The one-dimensional soft-Coulomb model of [Li–He]²⁺

Three electrons on a continuous line repel by w(r) = 1/√(r² + 1), in atomic units. Fixed nuclei of charges 3 and 2 at x = −1.25 and 1.25 attract each with v(x) = −3/√((x + 1.25)² + 1) − 2/√((x − 1.25)² + 1). E is the lowest doublet, and E′ the second doublet. Nuclear repulsion is not included.

Bounds, including those on v, orbital energies and Onsager's cost, are rounded outwards (lower ones down, upper ones up). Gaps and the percentage recovered come from the printed numbers.

Cutting the line at ±10 with Neumann conditions can only lower E, and v ≥ −0.518 outside. With one, two or three electrons out there, their repulsion dropped and the rest bounded as below, the energy is at least −5.680 − 0.518 = −6.198, −3.193 − 2 × 0.518 = −4.229 or −3 × 0.518 = −1.554. So a lower bound for |x| < 10 holds on the whole line, up to −6.198.

At the nuclei, v(−1.25) = −3 − 2/√7.25 = −3.743 and v(1.25) = −3/√7.25 − 2 = −3.114. Inside the cuts, orbitals 1 to 4 have energies of at least −3.193, −2.595, −1.927, −1.414. Dropping w gives E ≥ −2 × 3.193 − 2.595 = −8.981.

Onsager: w is positive definite, so the three electrons with countercharges 1.6 and 1.1 at −1.25 and 1.25 have energy ≥ 0, self-terms included. In place of their repulsion, v becomes −1.4/√((x + 1.25)² + 1) − 0.9/√((x − 1.25)² + 1), at a cost of ½(3 + 1.6² + 1.1²)w(0) + 1.76w(2.5) ≤ 4.039. The new levels inside the cuts give E ≥ −2 × 1.400 − 0.999 − 4.039 = −7.838, recovering 68% of w's effect (about 1.69).

A preliminary trial state gives E ≤ −7.28. Bazley's inequality w ≥ P[P(w + c)⁻¹P]⁻¹P − c holds for any projection P and shift c > 0. If P keeps the orbital products with energy under the cutoff −7.28 + 3c, all others stay at or above −7.28, and a finite matrix gives the bound. Projected singly, the pairs in the orbitals (1,1,2), even or odd under exchange, would trade means for harmonic means:
pair | number | ⟨w⟩ | 1/⟨1/(w + 0.02)⟩ − 0.02
(1,1) even | 1 | 0.744 | 0.675
(1,2) odd | 1.5 | 0.572 − 0.107 ≈ 0.465 | 0.420
(1,2) even | 0.5 | 0.572 + 0.107 ≈ 0.679 | 0.587
First order is about −8.981 + 0.744 + 1.5 × 0.465 + 0.5 × 0.679 ≈ −7.200. The cutoff −7.22 keeps seven doublets and gives −7.318. The best trial state's main configurations in the first eight orbitals have these uncertified weights.
orbitals | energy | in that matrix's lowest state | in the best trial state
(1,1,2) | −2 × 3.193 − 2.595 = −8.981 | 0.9289 | 0.9194
(1,2,3) | −3.193 − 2.595 − 1.927 = −7.715 | 0.0241 | 0.0284
(1,1,3) | −2 × 3.193 − 1.927 = −8.313 | 0.0281 | 0.0277
(1,1,4) | −2 × 3.193 − 1.414 = −7.800 | 0.0155 | 0.0196
(1,2,4) | −3.193 − 2.595 − 1.414 = −7.202 | left out | 0.0011
(1,2,2) | −3.193 − 2 × 2.595 = −8.383 | 0.0034 | 0.0009
(2,3,3) | −2.595 − 2 × 1.927 = −6.449 | left out | 0.0006
all others | – | under 0.0005 | 0.0023

Rayleigh–Ritz with walls at ±10 gives upper bounds, and gaps are relative to w's effect, 1.69.
c | cutoff | Neumann states | lower | upper | gap | time
0.02 | −7.22 | 7 | −7.318 | −7.278 | 2.4% | 90 ms
0.2 | −6.68 | 17 | −7.303 | −7.282 | 1.2% | 0.098 s
0.5 | −5.78 | 47 | −7.2909 | −7.2845 | 0.38% | 0.12 s
1 | −4.28 | 171 | −7.2874 | −7.2858 | 0.095% | 0.18 s
2 | −1.28 | 883 | −7.28640 | −7.28617 | 0.014% | 1.0 s
At the fixed cutoff −4.28, c = 0.05 gives −7.2901, c = 0.5 gives −7.2881, c = 1 gives −7.2874 and c = 1.1 gives only the omitted states' −4.28 − 3 × 1.1 = −7.58. Altogether −7.28640 ≤ E ≤ −7.28617.

The same method encloses the other state.
state | bound without w (inside the cuts) | main orbitals and weight | lower | upper | minus E
second doublet | −8.383 | (1,2,2), 82% | −6.81238 | −6.81213 | [0.47379, 0.47427]

Moving the two nuclei gives:
distance | nuclear repulsion | that plus E | E′ − E
1.5 | 6w(1.5) = 3.3282 | [−4.69646, −4.69611] | [0.58402, 0.58515]
2 | 6w(2) = 2.6833 | [−4.94927, −4.94864] | [0.54355, 0.54495]
2.5 | 6w(2.5) = 2.228344 | [−5.05806, −5.05782] | [0.47379, 0.47427]
3 | 6w(3) = 1.8974 | [−5.11043, −5.10993] | [0.44550, 0.44739]
4 | 6w(4) = 1.4552 | [−5.1661, −5.1646] | [0.48869, 0.49114]
The total falls at each step outwards.